Is the CCSD density matrix that of any state? Nitrous oxide (N₂O) with N1–N2–O at 135°, (8e, 8o)

The model geometry is linear, with these bond lengths in Å: N1–N2 1.13; N2–O 1.17. From there the angle N1–N2–O is set to 135°. H is the Coulomb Hamiltonian of 8 electrons in the 8 natural orbitals of a ¹A′ CASSCF/cc-pVDZ solution, with 7 inner orbitals (6 a′, 1 a″) kept full. This finite model is defined by its integrals in double precision, and its lower bounds say nothing about the continuum.

Orbitals (Cs labels; main atomic weights):
1 (a′): σ(N1–N2, N2–O); N2 2s 41%, O 2p 28%
2 (a′): σ(N1–N2, N2–O); N2 2p 44%, N1 2p 27%
3 (a″): π(N1–N2); N1 2p 57%, N2 2p 37%
4 (a′): in-plane π(N1–N2); N1 2p 45%, N2 2p 40%
5 (a′): in-plane π*(N1–N2, N2–O); N1 2p 50%, N2 2p 30%
6 (a″): π*(N1–N2, N2–O); N2 2p 44%, N1 2p 42%
7 (a′): σ*(N1–N2); N1 2p 31%, N2 2s 29%, N2 2p 16%
8 (a′): σ*(N2–O); N2 2p 35%, O 2p 33%

The determinant Φ with occupations |22220000⟩ lies at −183.6272 hartree. E is H's lowest singlet eigenvalue, in millihartree (mEh) from there, and −E will be called the correlation energy. Which positivity conditions do the CCSD moments break, and does that take the CCSD energy below E?

Energy bounds are rounded outwards (lower ones down, upper ones up), and the Hartree–Fock, MP2, CCSD and CCSD(T) energies towards E. The bounds' gaps, and the percentages that follow, come from the printed numbers.

⟨H⟩ is linear in the one- and two-electron density matrices (the moments), so its minimum under conditions that every state obeys is a lower bound, here certified in interval arithmetic. The minimizing moments are called the optimum. With annihilators a, occupations n = a†a and their total N, ⟨B†B⟩ ≥ 0 for any linear combination B of monomials aa (D), a†a† (Q) or a†a (G). For aaa (T1) or a†aa (T2), the three-electron terms cancel in ⟨B†B + BB†⟩ ≥ 0. The moments are spin-invariant, and obey the sum rules ⟨X(N − 8)⟩ = ⟨XS_z⟩ = 0 for X = 1 or a†a.

Full CI (924 ¹A′ functions) gives a state Ψ with the leading weights |22220000⟩ 0.913, |22202000⟩ 0.024, |22111100⟩ 0.021, |22020200⟩ 0.014, |21120110⟩ 0.0035, |21211010⟩ 0.0033. Ψ proves E ≤ −167.503 and is numerically exact, so a lower bound's gap to that is its own slack. MP2, CCSD (iterated from the CISD amplitudes) and CCSD(T) are floating-point values for the same H, on the restricted Hartree–Fock solution that Φ relaxes to. Its HOMO–LUMO gap is 0.74 hartree. In mEh from Φ, it lies at −1.342, MP2 at −159.385, CCSD at −164.525 and CCSD(T) at −165.554.

The CCSD moments are symmetrized matrix elements between its left (Λ) and right states. They obey the sum rules and give its energy, but since the two states differ, squares need not be positive. Like the optima, they are uncertified. In this selection, n with no arrow counts both spins, and S is an orbital's spin.
rounded mean of | Ψ | CCSD | DQG+T1+T2 | DQG
n₁ | 1.985 | 1.986 | 1.985 | 1.980
n₂ | 1.978 | 1.979 | 1.978 | 1.976
n₃ | 1.936 | 1.941 | 1.934 | 1.926
n₄ | 1.918 | 1.923 | 1.916 | 1.904
n₅ | 0.086 | 0.080 | 0.088 | 0.100
n₆ | 0.064 | 0.060 | 0.066 | 0.074
n₇ | 0.019 | 0.019 | 0.020 | 0.022
n₈ | 0.014 | 0.013 | 0.014 | 0.018
a†₅↑a†₅↓a₄↓a₄↑ | −0.156 | −0.152 | −0.157 | −0.171
a†₆↑a†₆↓a₃↓a₃↑ | −0.124 | −0.121 | −0.126 | −0.128
a†₈↑a†₈↓a₂↓a₂↑ | −0.042 | −0.041 | −0.042 | −0.051
S₃·S₆ | −0.016 | −0.015 | −0.016 | −0.017
S₄·S₅ | −0.016 | −0.015 | −0.015 | −0.016

An eigenvalue is the least value of a condition's mean square over B with coefficients of norm 1. For the CCSD moments:
condition | eigenvalue | its operator B
D | −0.00034 | 0.81 a₆↓a₆↑ − 0.55 a₅↓a₅↑ + 0.12 a₈↓a₅↑ − 0.12 a₈↑a₅↓ + …
Q | −0.00036 | 0.72 a†₃↑a†₃↓ − 0.68 a†₄↑a†₄↓ + …
G | −0.00031 | 0.76 a†₃↑a₆↓ − 0.63 a†₄↑a₅↓ + …
T1 | above −10⁻⁵ | –
T2 | −0.00030 | 0.37 n₅↓a₅↑ + 0.35 a†₃↑a₆↑a₄↑ + 0.27 n₆↑a₅↑ − 0.23 n₄↑a₅↑ + 0.23 a†₃↓a₆↑a₄↓ + …

CCSD violates D, for example on orbitals 3 [π(N1–N2)], 4 [in-plane π(N1–N2)], 5 [in-plane π*(N1–N2, N2–O)] and 6 [π*(N1–N2, N2–O)]. Take B₁ = a₄↓a₃↑, B₂ = a₄↑a₃↓ and B₃ = a₆↓a₅↑.
rounded mean of | Ψ | CCSD
B₁†B₁ = n₃↑n₄↓ | 0.93743 | 0.94004
B₂†B₂ = n₃↓n₄↑ | 0.93743 | 0.94004
B₃†B₃ = n₅↑n₆↓ | 0.01051 | 0.00814
B₁†B₂ = a†₃↑a†₄↓a₄↑a₃↓ | −0.00585 | −0.00603
B₁†B₃ = a†₃↑a†₄↓a₆↓a₅↑ | −0.03530 | −0.03585
B₂†B₃ = a†₃↓a†₄↑a₆↓a₅↑ | 0.08459 | 0.08103
For B = B₁ − 2B₂ + 23B₃, the last column gives ⟨B†B⟩ = 0.94004 + 4×0.94004 + 529×0.00814 + 4×0.00603 − 46×0.03585 − 92×0.08103 = −0.07348, against 0.86426 in Ψ.

CCSD violates Q, for example on orbitals 3 [π(N1–N2)], 4 [in-plane π(N1–N2)], 5 [in-plane π*(N1–N2, N2–O)] and 6 [π*(N1–N2, N2–O)]. Take B₁ = a†₅↑a†₆↓, B₂ = a†₅↓a†₆↑ and B₃ = a†₃↑a†₄↓.
rounded mean of | Ψ | CCSD
B₁†B₁ = (1−n₅↑)(1−n₆↓) = 1 − n₅↑ − n₆↓ + n₅↑n₆↓ | 0.93541 | 0.93819
B₂†B₂ = (1−n₅↓)(1−n₆↑) = 1 − n₅↓ − n₆↑ + n₅↓n₆↑ | 0.93541 | 0.93819
B₃†B₃ = (1−n₃↑)(1−n₄↓) = 1 − n₃↑ − n₄↓ + n₃↑n₄↓ | 0.01047 | 0.00816
B₁†B₂ = a₆↓a₅↑a†₅↓a†₆↑ = a†₅↓a†₆↑a₆↓a₅↑ | −0.00582 | −0.00600
B₁†B₃ = a₆↓a₅↑a†₃↑a†₄↓ = a†₃↑a†₄↓a₆↓a₅↑ | −0.03530 | −0.03585
B₂†B₃ = a₆↑a₅↓a†₃↑a†₄↓ = a†₃↑a†₄↓a₆↑a₅↓ | 0.08459 | 0.08103
For B = B₁ − 2B₂ + 23B₃, the last column gives ⟨B†B⟩ = 0.93819 + 4×0.93819 + 529×0.00816 + 4×0.00600 − 46×0.03585 − 92×0.08103 = −0.07227, against 0.83288 in Ψ.

CCSD violates G, for example on orbitals 3 [π(N1–N2)], 4 [in-plane π(N1–N2)], 5 [in-plane π*(N1–N2, N2–O)] and 6 [π*(N1–N2, N2–O)]. Take B₁ = a†₆↑a₄↓, B₂ = a†₅↑a₃↓ and B₃ = a†₃↑a₅↓.
rounded mean of | Ψ | CCSD
B₁†B₁ = n₄↓(1−n₆↑) = n₄↓ − n₄↓n₆↑ | 0.93648 | 0.93907
B₂†B₂ = n₃↓(1−n₅↑) = n₃↓ − n₃↓n₅↑ | 0.93475 | 0.93744
B₃†B₃ = (1−n₃↑)n₅↓ = n₅↓ − n₃↑n₅↓ | 0.00966 | 0.00724
B₁†B₂ = a†₄↓a₆↑a†₅↑a₃↓ = −a†₄↓a†₅↑a₆↑a₃↓ | 0.00339 | 0.00351
B₁†B₃ = a†₄↓a₆↑a†₃↑a₅↓ = a†₃↑a†₄↓a₆↑a₅↓ | 0.08459 | 0.08103
B₂†B₃ = a†₃↓a₅↑a†₃↑a₅↓ = −a†₃↑a†₃↓a₅↓a₅↑ | 0.02052 | 0.02103
For B = 3B₁ + B₂ − 34B₃, the last column gives ⟨B†B⟩ = 9×0.93907 + 0.93744 + 1156×0.00724 + 6×0.00351 − 204×0.08103 − 68×0.02103 = −0.18059, against 1.89865 in Ψ.

The lower bounds L are:
conditions | L | gap over −E | seconds
DQ | −985.969 | 489% | 0.3
DQG | −185.035 | 10% | 0.5
DQG+T1 | −174.431 | 4.1% | 0.8
DQG+T1+T2 | −168.627 | 0.67% | 6.1
Each comes with an identity ⟨H⟩ − L = a sum of squares, which holds for any moments that obey the sum rules. Split by condition, the certificates found give, in mEh:
certificate | moments | D | Q | G | T1 | T2 | rounding | ⟨H⟩ − L
DQ | Ψ | 422.733 | 395.732 | – | – | – | 0.001 | 818.466
DQ | CCSD | 424.026 | 397.418 | – | – | – | 0.000 | 821.444
DQG | Ψ | 1.868 | 2.291 | 13.371 | – | – | 0.002 | 17.532
DQG | CCSD | 1.793 | 2.242 | 16.476 | – | – | −0.001 | 20.510
DQG+T1 | Ψ | 0.328 | 0.184 | 3.240 | 3.175 | – | 0.001 | 6.928
DQG+T1 | CCSD | 0.146 | 0.101 | 6.740 | 2.919 | – | 0.000 | 9.906
DQG+T1+T2 | Ψ | 0.002 | 0.007 | 0.495 | 0.000 | 0.619 | 0.001 | 1.124
DQG+T1+T2 | CCSD | 0.007 | 0.026 | 2.314 | 0.000 | 1.755 | 0.000 | 4.102

CCSD is at least 2.978 mEh above E (about 1.8% of −E), although no state has its moments. CCSD(T) is at least 1.949 mEh above E (about 1.2% of −E). MP2 is at least 8.118 mEh above E (about 4.8% of −E).